LiH³⁺ at a bond length of 5, lowest π state: finding a lower bound with a short, complete proof

An electron moves around two fixed nuclei on the z axis: A, of charge 3, at z = −2.5, and B, of charge 1, at z = 2.5. Its distances are a from A and b from B. E is the lowest level with angular momentum 1 about the z axis. In atomic units, without the constant Coulomb energy between A and B,
  H = −∇²/2 + V, with V = −3/a − 1/b.
A large variational calculation gives E ≈ −1.32105 (computed), and the continuum for this symmetry starts at 0. The task is to prove a lower bound without a basis set, and to find an upper bound.

Use the prolate spheroidal coordinates λ = (a + b)/5 and μ = (a − b)/5, and let p = λ² − μ², so that λ ≥ 1, −1 ≤ μ ≤ 1 and V = 4μ/(5p) − 8λ/(5p). The lowest state is unique and has no nodes beyond those that its symmetry forces, so it is χ times a function of λ and μ, where χ = x + iy. As ∇²χ = 0, ∇²(χf) = χΔf, where Δf = ∇²f + 2∇χ·∇f/χ. Then
  |∇λ|² = 4(λ² − 1)/(25p), |∇μ|² = 4(1 − μ²)/(25p), ∇λ·∇μ = 0, Δλ = 16λ/(25p), Δμ = −16μ/(25p).

The local energy of φ = χ exp(−S) is
  W = Hφ/φ = V + ΔS/2 − |∇S|²/2.
For any state ψ of this form, integration by parts gives ⟨ψ|H − W|ψ⟩ = ∫|∇ψ − ψ∇φ/φ|²/2 ≥ 0, so E ≥ inf W (Barta's inequality). Here S must be finite inside the region. It may have cusps, but no kink across a surface, which would add a delta function to W. To be checked by hand, the proof must be short, so allow at most 20 terms in the numerator of W minus a constant, as one fraction in λ and μ. Limits are for ε → 0⁺. Proved bounds are rounded outwards, the window comes from the printed bounds, and its percentage is rounded up.

A beam search adds simple terms to S one at a time, within that limit, with constants sized from the variational calculation. At each step it keeps up to three forms of S, judged by their gap to the computed E and the length of the numerator, and in all it tries about 50. The steps below retrace the winning form, and show in hindsight that all but the last fall short of the final bound. Each new term is compared with others that are picked afterwards, from those that do clearly worse, or from the best few of those that are too long for the search.

Start with S = αλ + βμ, for which
  W = −2α²(λ² − 1)/(25p) − 2β²(1 − μ²)/(25p) + 8(α − 5)λ/(25p) + 4(5 − 2β)μ/(25p).
A search over simple configurations finds a few that bound inf W from above.
  At λ = 1, μ = ε − 1 (at A), εW tends to C₁ = 4α/25 + 4β/25 − 6/5, which must not be negative.
  At λ = 1.5, μ = 1 (on the axis, 1.3 from B), W is W₁ = −2α²/25 + 48α/125 − 32β/125 − 32/25.
So inf W ≤ W₁ + 8C₁/5 = −2α²/25 + 16α/25 − 16/5 = −48/25 − 2(α − 4)²/25. Whatever the coefficients, that is at most −1.92.

Some candidates for a term γf, with all the coefficients optimized (computed):
  f | terms in the numerator | best γ | inf W
  ln(2 − μ²) | 13 | 0.72 | −1.376
  ln(2 − μ) | 11 | 3.6 | −1.333
  μ² | 7 | −0.61 | −1.357
  μ²/(3 + λ) | 24 | −2.8 | −1.361
The winning form has f = ln(2 − μ), for which Δf = (16μ/(2 − μ) − 4(1 − μ²)/(2 − μ)²)/(25p), so that S = αλ + βμ + γ ln(2 − μ) and
  W = −2α²(λ² − 1)/(25p) + 8(α − 5)λ/(25p) + 4(5 − 2β)μ/(25p) + 8γμ/(25p(2 − μ)) − 2γ(1 − μ²)/(25p(2 − μ)²) − 2(1 − μ²)(β − γ/(2 − μ))²/(25p).
A search over simple configurations finds a few that bound inf W from above.
  At λ = 1 + ε, μ = −1 (at A), εW tends to C₁ = 4α/25 + 4β/25 − 4γ/75 − 6/5, which must not be negative.
  At λ = 1.5, μ = −0.75 (1.9 from A), W is W₁ = −8α²/135 − 14β²/675 + 112βγ/7425 − 224γ²/81675 + 64α/225 + 32β/225 − 4448γ/81675 − 16/9.
  At λ = 1.25, μ = −0.75 (1.3 from A), W is W₂ = −9α²/200 − 7β²/200 + 7βγ/275 − 14γ²/3025 + 2α/5 + 6β/25 − 278γ/3025 − 13/5.
  At λ = 1.25, μ = 1 (on the axis, 0.63 from B), W is W₃ = −2α²/25 + 32α/45 − 128β/225 + 128γ/225 − 32/15.
So inf W ≤ 7W₁/25 + 71W₂/100 + W₃/100 + 161C₁/1800 = −5329α²/108000 − 3311β²/108000 + 301βγ/13500 − 301γ²/74250 + 722α/1875 + 1231β/5625 − 4924γ/61875 − 5563/2250, which is concave. Whatever the coefficients, that is at most −1.3306.

Some candidates for a term δf, with all the coefficients optimized (computed):
  f | terms in the numerator | best δ | inf W
  μ²/λ | 28 | 0.064 | −1.3300
  ln(1.5 + μ) | 17 | −0.089 | −1.3294
  ln(λ) | 17 | −0.15 | −1.3289
  ln(0.3 + μ²) | 23 | −0.14 | −1.3275
  μ⁵ | 19 | −0.015 | −1.3295
The winning form has f = ln(λ), for which Δf = 4(1/λ² + 3)/(25p), so that S = αλ + βμ + γ ln(2 − μ) + δ ln(λ).
The optimum has α ≈ 3.98, β ≈ 4.92, γ ≈ 3.59 and δ ≈ −0.151. To leave room to round the coefficients, aim for E ≥ −1.33.

Round the coefficients to fractions one at a time, optimizing the rest again. Repeat with larger denominators, and keep the shortest proof found. With S = 3.98λ + 4.9μ + 3.58 ln(2 − μ) − 0.15 ln(λ),
  p(V + 1.33) = 1.33λ² − 1.6λ + 0.8μ − 1.33μ²
  pΔS/2 = −0.012/λ² − 0.036 + 1.2736λ − 1.568μ + 1.1456μ/(2 − μ) − 0.2864(1 − μ²)/(2 − μ)²
  p|∇S|²/2 = 0.08(3.98 − 0.15/λ)²(λ² − 1) + 0.08(1 − μ²)(4.9 − 3.58/(2 − μ))²
The variables separate, as p(W + 1.33) = F + G with
  F = −0.0102/λ² − 0.09552/λ + 1.229432 − 0.23088λ + 0.062768λ²
  G = −0.768μ − 1.33μ² + 1.1456μ/(2 − μ) − 0.2864(1 − μ²)/(2 − μ)² − 0.08(1 − μ²)(4.9 − 3.58/(2 − μ))²
Numerically, F is lowest near λ = 1.00, at 0.95560, and G near μ = −0.80, at −0.95497. As p > 0, it is enough to prove F ≥ 0.9553 and G ≥ −0.9553.
Clearing the denominators of F,
  N = 250000λ²(F − 0.9553) = −2550 − 23880λ + 68533λ² − 57720λ³ + 15692λ⁴
Put λ = 1 + w, with w ≥ 0. Then
  N = 75 + 2794w − 10475w² + 5048w³ + 15692w⁴
Rounding each coefficient down gives N ≥ 15Q, where
  Q = 5 + 186w − 700w² + 336w³ + 1040w⁴
    Its terms come closest to cancelling near w = 0.42, so try simple squares, including some that are small there, and choose among them by linear programming:
    = 5(1 + 41w)(1 − 2w)² + 25w²(2 − 5w)² + w + 16w³ + 415w⁴
Clearing the denominators of G,
  M = 250000(2 − μ)²(0.9553 + G) = 109932 + 68620μ − 244407μ² − 81120μ³ + 147700μ⁴
Put μ = 2v − 1, with 0 ≤ v ≤ 1. Then
  M = 25725 − 553452v + 3540612v² − 5375360v³ + 2363200v⁴ = 700(1 − 11v + 10v²)²(36 + v) + 44v²(1 − v²)(58 + 1585v) + 4v(1 − v³)(62 + 65v) + 525 + 200v³
In the final forms, every term is a product of squares and of factors that are nonnegative in the allowed ranges, so W ≥ −1.33 everywhere, and E ≥ −1.33.

For an upper bound, try ψ = χP exp(−S), with S = αλ and P a polynomial. With the parameters optimized (computed), a constant polynomial gives −0.89202. Add up to three more terms, one at a time, for as long as each closes at least 5% of the gap to the computed E and leaves the working short.
For the first of them, 10 candidates are tried. The best, and a few of those that do clearly worse, would give:
  λμ²: −0.92783
  μ: −1.08781
  λ²μ²: −0.92344
  μ³: −1.04800
Keep μ.
The other nine are tried for the next term, and are listed in the same way:
  λμ: −1.08781
  μ³: −1.10204
  λμ²: −1.22480
  μ²: −1.23097
Keep μ².
The other eight are tried for the next term, and are listed in the same way:
  μ³: −1.29712
  λ³: −1.23097
  λμ: −1.23097
Keep μ³.

Take S = 15λ/4 and P = 1 − 3μ + 11μ² − 11μ³. By the variational principle E ≤ ⟨WP² + |∇P|²/2⟩/⟨P²⟩, where ⟨X⟩ is the mean of X with weight |χ|² exp(−2S). Here
  W = V + ΔS/2 − |∇S|²/2 = (45 − 16λ + 32μ − 45λ²)/(40p)
  P² = 1 − 6μ + 31μ² − 88μ³ + 187μ⁴ − 242μ⁵ + 121μ⁶
  |∇P|²/2 = 2(9 − 132μ + 673μ² − 1320μ³ + 407μ⁴ + 1452μ⁵ − 1089μ⁶)/(25p)
The volume element times |χ|² is proportional to (1 − μ²)(λ² − 1)(λ² − μ²), with μ from −1 to 1 and λ from 1 to ∞. Every integrand is then a polynomial times exp(−kλ), and the integrals Aₙ of λⁿ exp(−kλ) obey Aₙ = A₀ + nAₙ₋₁/k.
With the exact means, ⟨P²⟩ ≈ 22.50059 and ⟨WP² + |∇P|²/2⟩ ≈ −29.15186, which proves E ≤ −1.29560.

Together, −1.33 ≤ E ≤ −1.29560, a window of 0.0344. The continuum for this symmetry starts at 0, so the state is bound, and the window is at most 2.7% of its binding energy.